Free energy of the lattice gas on the Union Jack lattice with two types of bond

The infinite Union Jack lattice has sites A and B in each cell (x,y). With a bare letter meaning cell 0, the bonds of type 1 are the translates of A–A(1,0), A–B, A–B(−1,0), A–B(0,−1) and A–B(−1,−1); those of type 2 are the translates of A–A(0,1). Each site holds n = 0 or 1 particles. The Boltzmann weight has a factor (1/2)^(nᵢnⱼ) for each bond of type 1, (5/3)^(nᵢnⱼ) for each bond of type 2 and 10^nᵢ for each site. Z sums these weights on a box of N sites with free boundaries. Bound p = lim (ln Z)/N, which is −βf per site.

Bounds are rounded outwards (lower ones down, upper ones up). Gaps and percentages come from the printed numbers.

Give the states 0, 1 independent probabilities (4/9, 5/9) on A; (4/13, 9/13) on B. By Gibbs–Bogoliubov, p is at least any state's entropy plus its mean log weight, here 0.65210 + 0.92355 ln(1/2) + (25/162) ln(5/3) + (73/117) ln 10, so p ≥ 1.5274.

Order the sites by y, then x, then letter, and write the weight as a product of one factor W per site, which depends on that site and on a few earlier ones, its shield. Summing over the last site turns its W into a number R(shield), and so on backwards, so each site multiplies Z by between min R and max R. Moving a positive factor from some sites in one W to their translates in another leaves p unchanged, and can make R more even. Each site is numbered 0, and its shield 1, 2, … is the first k of its list, but always includes those before the semicolon, with which it interacts.
A: B(−1,0), A(−1,0), B(0,−1), A(0,−1), B(−1,−1); B(1,−1), A(1,−1), B(2,−1), B(−2,0), A(2,−1), B(3,−1)
B: A; B(−1,0), B(1,−1), B(0,−1), A(1,−1), B(2,−1), B(−2,0), A(2,−1), A(−1,0), B(3,−1), B(−3,0)

With nothing moved, only the sites that interact with site 0 matter.
A: W = (1/2)^(n₀n₁ + n₀n₂ + n₀n₃ + n₀n₅) · (5/3)^(n₀n₄) · 10^n₀. The 32 sums run from R(11101) = 1 + 5/8 = 13/8 to R(00010) = 1 + 50/3 = 53/3.
B: W = (1/2)^(n₀n₁) · 10^n₀, so R(0) = 1 + 10 = 11, R(1) = 1 + 5 = 6.
Hence 13/8 × 6 ≤ e^(2p) ≤ 53/3 × 11, and 1.138 ≤ p ≤ 2.635.

At k = 1, move factors from 2 of A to 0 of A; 4 of A to 0 of A; 1 of A to 0 of B; 3 of A to 0 of B; 5 of A to 0 of B and 1 of B to 0 of A.
A: W = (1/2)^(n₀n₁ + n₀n₂ + n₀n₃ + n₀n₅) · (5/3)^(n₀n₄) · 10^n₀ · (11/17)^(n₀ − n₁ − n₂ − n₃ − n₅) · (11/8)^(n₀ − n₄) · (7/11)^n₀. The 32 sums run from R(00101) = 2.388 + 3.381 = 5.769 to R(11101) = 5.7046 + 2.0186 ≈ 7.723.
B: W = (1/2)^(n₀n₁) · 10^n₀ · (11/17)^(3n₀) · (11/7)^n₁, so R(0) = 1 + 2.709 = 3.709, R(1) = 1.571 + 2.129 = 3.700.
Hence, rounding outwards, 5.769 × 3.700 ≤ e^(2p) ≤ 7.724 × 3.710, and 1.530 ≤ p ≤ 1.678.

Next, arbitrary moved factors are optimized for each side separately, the lower one by a local search. The upper bound is then the Markov entropy decomposition, which replaces the entropy per site by that of a site given its shield. Gaps are relative to Δ = p − 1.4751, the gain over uniformly random states, which is 0.0882 at the midpoint of the best bounds.
k | shield states | p ≥ | p ≤ | gap/Δ | time
1 | 34 | 1.537 | 1.597 | 68% | 0.2 s
2 | 36 | 1.539 | 1.592 | 60% | 0.2 s
3 | 40 | 1.542 | 1.588 | 52% | 0.2 s
4 | 48 | 1.547 | 1.578 | 35% | 0.2 s
5 | 64 | 1.552 | 1.574 | 25% | 0.2 s
7 | 256 | 1.5605 | 1.5661 | 6.3% | 0.4 s
9 | 1,024 | 1.5621 | 1.5644 | 2.6% | 1 s
11 | 4,096 | 1.56290 | 1.56360 | 0.79% | 29 s

Adding B(0,−1) for B at k = 4 divides the gap by 1.5, while adding B(−1,0) for B at k = 2 removes 12% of it. The Bethe approximation, 1.56452, lies 1.0% of Δ above the best upper bound. At k = 7, the upper bound is 2.635 with nothing moved, 1.6566 with one-site factors, 1.5677 with pairs, 1.5664 with triples and 1.5661 with four-site factors, as with all factors.

The local distribution that attains the k = 11 upper bound has, uncertified, ⟨nᵢnⱼ⟩ = 0.320 on type 1, ⟨nᵢnⱼ⟩ = 0.347 on type 2 and ⟨nᵢ⟩ = 0.609, against 0.369, 0.309 and 0.624 in the product state. With the weight 10^(nᵢ) changed to w^(nᵢ), the bounds on p are these.
w | product state ≥ | k = 7 ≥ | k = 7 ≤
4 | 1.020 | 1.0566 | 1.0622
6 | 1.229 | 1.2660 | 1.2717
8 | 1.392 | 1.4277 | 1.4334
10 | 1.527 | 1.5605 | 1.5661
15 | 1.788 | 1.8183 | 1.8234
20 | 1.987 | 2.0137 | 2.0183